The order of the low levels of Li₂⁴⁺ beside two charges −1 (centred triangle, R = 0.8 bohr)

Two electrons move in the continuum around fixed point charges: Li(1), Li(2) and X(2) form an equilateral triangle, at a distance R from X(1) at its centre, where R = 0.8. In atomic units Ĥ = h₁ + h₂ + 1/r₁₂, with h = −∇²/2 + 1/r_X(1) − 3/r_Li(1) − 3/r_Li(2) + 1/r_X(2). Energies omit the Coulomb energy among the centres, −2·3/0.8 + 1/0.8 − 2·3/1.386 + 9/1.386 ≈ −4.085. The point group is C2v, with X(1) at (0, 0, 0.20), Li(1) at (0, 0.69, −0.20), Li(2) at (0, −0.69, −0.20) and X(2) at (0, 0, 1.00). Levels are numbered 1¹A₁, 2¹A₁, … in each sector. How much of their order can be proved?

Bounds are rounded outwards (lower ones down, upper ones up). Gaps come from the printed numbers.

The states of h below −0.431 are counted by the eigenvalues above 1 of its Birman–Schwinger kernel. Expanding that in 2024 Sturmians, with a bound on the rest, shows that eigenvalue number 30 is at most 0.98, so there are only 29: 12×a₁ + 7×b₂ + 7×b₁ + 3×a₂. Gaussian orbitals |i⟩ approximate those, and 3×a₁ + 2×b₂ + a₂ + b₁ more allow for correlation. Bounds on their residuals prove h ≥ Σ eᵢ|i⟩⟨i| − 0.431(1 − P), where P projects on all 36. These are the main ones used below, with their radius about the centre of |charge|, their mean inverse distance from each kind of centre (which shows where they sit) and their e:

orbital | √⟨r²⟩ | ⟨1/r_X(1)⟩ | ⟨1/r_Li(1)⟩ | ⟨1/r_X(2)⟩ | e
1a₁ | 0.903 | 1.23 | 1.80 | 0.70 | −5.026
1b₂ | 0.977 | 1.11 | 1.91 | 0.69 | −4.409
2a₁ | 1.88 | 0.64 | 0.74 | 0.46 | −1.731
1b₁ | 1.70 | 0.71 | 0.72 | 0.53 | −1.722
3a₁ | 2.2 | 0.58 | 0.61 | 0.50 | −1.396
2b₂ | 2.6 | 0.47 | 0.57 | 0.38 | −1.267
4a₁ | 2.2 | 0.61 | 0.60 | 0.53 | −1.091
1a₂ | 2.5 | 0.50 | 0.53 | 0.42 | −1.031
3b₂ | 2.6 | 0.48 | 0.50 | 0.45 | −0.957

Without repulsion a configuration has its bare energy, the sum of its e. A state with an electron outside P is only known to lie above −5.026 − 0.431 = −5.457, a ceiling on every bound from these orbitals. Bazley's projection restores part of the repulsion: by Cauchy–Schwarz, 1/r₁₂ is at least the operator that is (Q r₁₂ Q)⁻¹ on a set Q of configurations and 0 elsewhere, so that replacement lowers every level. Here Q holds all 1296 products, and the true Ĥ in the same space gives upper bounds (48 s). Each gap is relative to the level's distance below the one-electron ion at −5.022.

level | leading configuration (uncertified) | its bare energy | lower | upper | gap
1¹A₁ | (1a₁)² 87% | −5.026 − 5.026 = −10.052 | −9.050 | −9.004 | 1.2%
1³B₂ | 1a₁ 1b₂ over 99% | −5.026 − 4.409 = −9.435 | −8.751 | −8.733 | 0.49%
1¹B₂ | 1a₁ 1b₂ 96% | −5.026 − 4.409 = −9.435 | −7.894 | −7.700 | 7.2%
2¹A₁ | (1b₂)² 84% | −4.409 − 4.409 = −8.818 | −7.576 | −7.411 | 6.9%
1³A₁ | 1a₁ 2a₁ 91% | −5.026 − 1.731 = −6.757 | −6.177 | −6.158 | 1.7%
1³B₁ | 1a₁ 1b₁ 96% | −5.026 − 1.722 = −6.748 | −6.142 | −6.122 | 1.8%
3¹A₁ | 1a₁ 2a₁ 83% | −5.026 − 1.731 = −6.757 | −6.123 | −6.085 | 3.6%
1¹B₁ | 1a₁ 1b₁ 92% | −5.026 − 1.722 = −6.748 | −6.093 | −6.060 | 3.2%
2³A₁ | 1a₁ 3a₁ 88% | −5.026 − 1.396 = −6.422 | −5.926 | −5.905 | 2.4%
4¹A₁ | 1a₁ 3a₁ 81% | −5.026 − 1.396 = −6.422 | −5.890 | −5.857 | 4.0%
2³B₂ | 1a₁ 2b₂ 91% | −5.026 − 1.267 = −6.293 | −5.862 | −5.845 | 2.1%
2¹B₂ | 1a₁ 2b₂ 84% | −5.026 − 1.267 = −6.293 | −5.854 | −5.831 | 2.8%
1¹A₂ | 1a₁ 1a₂ 68% | −5.026 − 1.031 = −6.057 | −5.657 | −5.640 | 2.8%
1³A₂ | 1a₁ 1a₂ 72% | −5.026 − 1.031 = −6.057 | −5.646 | −5.627 | 3.1%
3³A₁ | 1a₁ 4a₁ 83% | −5.026 − 1.091 = −6.117 | −5.645 | −5.621 | 4.0%
5¹A₁ | 1a₁ 4a₁ 74% | −5.026 − 1.091 = −6.117 | −5.629 | −5.595 | 5.9%
3³B₂ | 1a₁ 3b₂ 55% | −5.026 − 0.957 = −5.983 | −5.604 | −5.587 | 3.0%
3¹B₂ | 1a₁ 3b₂ 70% | −5.026 − 0.957 = −5.983 | −5.601 | −5.579 | 3.9%

The same calculation puts every other level at −5.541 or above, so exactly 10·1 + 8·3 = 34 states lie lower, counting each level's spin and spatial degeneracy. The proved order is 1¹A₁ < 1³B₂ < 1¹B₂ < 2¹A₁ < 1³A₁ < {1³B₁, 3¹A₁, 1¹B₁} < 2³A₁ < {4¹A₁, 2³B₂, 2¹B₂} < {1¹A₂, 1³A₂, 3³A₁, 5¹A₁, 3³B₂, 3¹B₂}, with chains of overlapping enclosures in braces. Within braces, 1³B₁ lies below 1¹B₁; 4¹A₁ lies below 2¹B₂; 1¹A₂ lies below 5¹A₁, 3³B₂ and 3¹B₂; 1³A₂ and 3³A₁ lie below 3³B₂ and 3¹B₂. Repulsion puts 1¹A₂ below 5¹A₁, although 1a₁ 1a₂ starts 0.060 above 1a₁ 4a₁.

Separate Temple–Lehmann bounds with correlated Gaussians narrow 1¹A₁ to [−9.0078838, −9.0078281], 1³B₂ to [−8.7348416, −8.7348237], 1¹B₂ to [−7.7219797, −7.7219225] and 2¹A₁ to [−7.42979, −7.42953].

Where one configuration makes up at least half of both a triplet and a singlet of the same symmetry, the best of these enclosures test Hund's rule. The means are those of the pure configuration in each spin:

configuration | levels | ⟨r₁₂⟩ | ⟨1/r₁₂⟩ | singlet − triplet | lower level
1a₁ 1b₂ | 1³B₂, 1¹B₂ | 1.56, 0.735 | 0.703, 1.86 | [1.0128440, 1.0129191] | triplet
1a₁ 2a₁ | 1³A₁, 3¹A₁ | 1.83, 1.74 | 0.643, 0.760 | [0.035, 0.092] | triplet
1a₁ 1b₁ | 1³B₁, 1¹B₁ | 1.78, 1.67 | 0.661, 0.768 | [0.029, 0.082] | triplet
1a₁ 3a₁ | 2³A₁, 4¹A₁ | 2.22, 2.18 | 0.548, 0.636 | [0.015, 0.069] | triplet
1a₁ 2b₂ | 2³B₂, 2¹B₂ | 2.46, 2.45 | 0.489, 0.546 | [−0.009, 0.031] | undecided
1a₁ 1a₂ | 1³A₂, 1¹A₂ | 2.38, 2.37 | 0.509, 0.539 | [−0.030, 0.006] | undecided
1a₁ 4a₁ | 3³A₁, 5¹A₁ | 2.20, 2.18 | 0.555, 0.609 | [−0.008, 0.050] | undecided
1a₁ 3b₂ | 3³B₂, 3¹B₂ | 2.54, 2.53 | 0.480, 0.505 | [−0.014, 0.025] | undecided